Is the ground state in a magnetic field rotationally symmetric?

A particle in the plane has H = −∇² − BL + B²r²/4 + v, with L its angular momentum, B = 6 and v = r/4 + 8/r. Let E(m) be its lowest energy with L = m. Without a field the ground state has m = 0. Prove or refute that it still has.

Bounds are rounded outwards (lower ones down, upper ones up). Differences and percentages come from the rounded numbers as printed.

For ψ = rᵐe^(imθ)f(r) with m ≥ 0, f is a radial function in 2m + 2 dimensions with V = v + B²r²/4 − mB, and E(−m) = E(m) + 2mB.

For m = 5, V = 9r² + r/4 − 30 + 8/r. The state f = e^(−a²r²/2) has ⟨rⁿ⁺²⟩/⟨rⁿ⟩ = (n + 12)/(2a²) and ⟨r⟩ = 693√π/(512a), and kinetic energy 6a². So ⟨H⟩ = 6a² + 54/a² + 693√π/(2048a) − 30 + 63√π·a/32, which has a minimum near a = 1.67, and a = 7/4 gives E(5) ≤ 147/8 + 864/49 + 99√π/512 − 30 + 441√π/128 < 12.46.

For m = 0, V = 9r² + r/4 + 8/r. For real W(r), integrating ‖ψ′ + Wψ‖² by parts gives H = A†A + U, with A = d/dr + W and U = V + div W − W², where div W = W′ + W/r (it is enough to treat ψ that vanish near r = 0). As A†A ≥ 0, E(0) ≥ inf U, and a number lies under U if the difference can be written with no negative term. With W = ar, U = (9 − a²)r² + r/4 + 2a + 8/r, and inf U is largest near a = 1.46. For W = r,
  div W = 2 and W² = r²
  U = 8r² + r/4 + 2 + 8/r
  r(U − 69/4) = 8r³ + r²/4 − 61r/4 + 8 = 8r(r − 3/4)² + (49/4)(r − 79/98)² + 31/784 ≥ 0
so E(0) ≥ 69/4 = 17.25.

So the claim is false. Uncertified, the levels for m = 0 to 5 are 21.005, 16.890, 14.853, 13.650, 12.849 and 12.271. The proved E(0) − E(5) ≥ 17.25 − 12.46 = 4.79 is 55% of the numerical difference.